Beyond T2 with three-electron density matrices: H₂BNHNHBH₂ with its B1–N1–N2–B2 dihedral at 120°, (6e, 6o)

The model geometry is planar C2h, with these bond lengths in Å: B1–N1, B2–N2 1.37; N1–N2 1.40; B1–H1, B2–H5 1.17; B1–H2, B2–H6 1.17; N1–H3, N2–H4 1.01. Angles: N2–N1–B1 126°, H3–N1–B1 124°, H1–B1–N1 118°, H2–B1–N1 119°. Dihedrals: B2–N2–N1–B1 180°, N2–N1–B1–H1 180°. From there the two halves turn rigidly about N1–N2, until the dihedral B1–N1–N2–B2 is 120°. H is the Coulomb Hamiltonian of 6 electrons in the 6 natural orbitals of a ¹A CASSCF/6-31G solution, with 12 inner orbitals (6 a, 6 b) kept full. This finite model is defined by its integrals in double precision, and its lower bounds say nothing about the continuum.

Orbitals (C2 labels; main atomic weights):
1 (a): π(B–N, N–N); N 2p 85%, B 2p 14%
2 (b): mixed; N 2p 76%, B 2p 22%
3 (a): σ(N1–N2); N 2p 85%, N 2s 13%
4 (b): σ*(N1–N2); N 2p 68%, N 2s 21%
5 (b): π*(B–N); B 2p 49%, N 2p 27%, non-valence 21%
6 (a): π*(B–N); B 2p 53%, N 2p 12%, non-valence 35%

The determinant Φ with occupations |222000⟩ lies at −161.7072 hartree. E is H's lowest singlet eigenvalue, in millihartree (mEh) from there, and −E will be called the correlation energy. How much of the gap that the two-electron conditions leave do the four three-electron conditions close, and which of them matter?

Energy bounds are rounded outwards (lower ones down, upper ones up). The gaps and percentages that follow come from the printed numbers.

⟨H⟩ is linear in the one- and two-electron density matrices (the moments), so its minimum under conditions that every state obeys is a lower bound, here certified in interval arithmetic. The minimizing moments are called the optimum. With annihilators a, occupations n = a†a and their total N, ⟨B†B⟩ ≥ 0 for any linear combination B of monomials aa (D), a†a† (Q) or a†a (G). For aaa (T1) or a†aa (T2), the three-electron terms cancel in ⟨B†B + BB†⟩ ≥ 0. The moments are spin-invariant, and obey the sum rules ⟨X(N − 6)⟩ = ⟨XS_z⟩ = 0 for X = 1 or a†a.

Full CI (92 ¹A functions) gives a state Ψ with the leading weights |222000⟩ 0.961, |112011⟩ 0.0091, |220200⟩ 0.0077, |121110⟩ 0.0039, |211101⟩ 0.0036, |202020⟩ 0.0035. Ψ proves E ≤ −68.4445 and is numerically exact, so a lower bound's gap to that is its own slack. With two-electron moments alone:
conditions | E ≥ | gap | gap over −E | seconds
DQG | −72.84 | 4.3955 | 6.4% | 0.2
DQG+T1 | −69.455 | 1.0105 | 1.5% | 0.4
DQG+T1+T2 | −68.6318 | 0.1873 | 0.27% | 1.2

T1 and T2 each ask only that a sum of two squares be positive. With three-electron moments as further unknowns, each square can be held positive alone: ⟨B†B⟩ ≥ 0 for B of type aaa (D3) and a†a†a† (Q3), which add up to T1, and a†aa (E3) and a†a†a (F3), which add up to T2. The sum rules, now also with X = a†a†aa, tie the 20 electron triples to the 15 pairs. The unknowns grow from 201 to 1,571, and the new conditions are matrices of these sizes, by spatial symmetry.
operators | a | b
D3, Q3, spin 1/2 | 35 | 35
D3, Q3, spin 3/2 | 10 | 10
E3, F3, spin 1/2 | 108 | 108
E3, F3, spin 3/2 | 45 | 45

Each line below adds some of them to DQG+T1+T2. An eigenvalue is the least value of a condition's mean square over B with coefficients of norm 1, and the last column has those below −10⁻⁵ of the conditions left out, at the optimum found. That optimum is uncertified. Its three-electron moments do not enter ⟨H⟩ and need not be unique, so one violated inequality can sometimes be mended at no cost, even where the whole condition cannot.
added | E ≥ | gap over −E | share of the DQG+T1+T2 gap closed | seconds | eigenvalues
D3 and Q3 | −68.6318 | 0.27% | 0% | 7.0 | E3 −0.0012, F3 −0.0012
E3 | −68.4548 | 0.015% | 95% | 8.9 | Q3 −0.00009, F3 −0.00012
F3 | −68.4525 | 0.012% | 96% | 9.4 | D3 −0.00012, E3 −0.00014
E3 and F3 | −68.4470 | 0.0037% | 99% | 12 | –
all four | −68.4470 | 0.0037% | 99% | 13 | –

With D3 and Q3, the optimum violates F3, for example on orbitals 1 [π(B–N, N–N)], 3 [σ(N1–N2)] and 4 [σ*(N1–N2)]. Take B₁ = a†₁↑a†₄↑a₃↓ and B₂ = a†₁↑a†₃↑a₄↓.
rounded mean of | Ψ | optimum
B₁†B₁ = (1−n₁↑)n₃↓(1−n₄↑) = n₃↓ − n₁↑n₃↓ − n₃↓n₄↑ + n₁↑n₃↓n₄↑ | 0.008840 | 0.008879
B₂†B₂ = (1−n₁↑)(1−n₃↑)n₄↓ | 0.000170 | 0.000090
B₁†B₂ = −(1−n₁↑)a†₃↑a†₃↓a₄↓a₄↑ | 0.001090 | 0.001029
In the last column the cross term's size exceeds the Cauchy–Schwarz limit √(0.008879×0.000090) = 0.000894. For B = B₁ − 7B₂, ⟨B†B⟩ = 0.008879 + 49×0.000090 − 14×0.001029 = −0.001117, against 0.001910 in Ψ. T2 lets this pass, because the optimum's ⟨BB†⟩ is about 46, which makes up for it. Imposing this 2×2 block alone gains next to nothing.

The optima can be compared with Ψ. In this selection, n with no arrow counts both spins, and S is an orbital's spin.
rounded mean of | Ψ | all four | DQG+T1+T2 | DQG
n₁ | 1.976 | 1.976 | 1.976 | 1.973
n₂ | 1.972 | 1.972 | 1.972 | 1.971
n₃ | 1.972 | 1.972 | 1.972 | 1.969
n₄ | 0.029 | 0.029 | 0.029 | 0.031
n₅ | 0.028 | 0.028 | 0.028 | 0.030
n₆ | 0.023 | 0.023 | 0.023 | 0.027
a†₄↑a†₄↓a₃↓a₃↑ | −0.088 | −0.088 | −0.089 | −0.093
a†₅↑a†₅↓a₂↓a₂↑ | −0.059 | −0.059 | −0.059 | −0.065
a†₆↑a†₆↓a₁↓a₁↑ | −0.047 | −0.047 | −0.047 | −0.057
S₁·S₂ | −0.007 | −0.007 | −0.007 | −0.008
S₅·S₆ | −0.007 | −0.007 | −0.007 | −0.008

So −68.4470 ≤ E ≤ −68.4445. The three-electron conditions divide the gap by about 0.1873/0.0025 = 75, for 11 times the run time.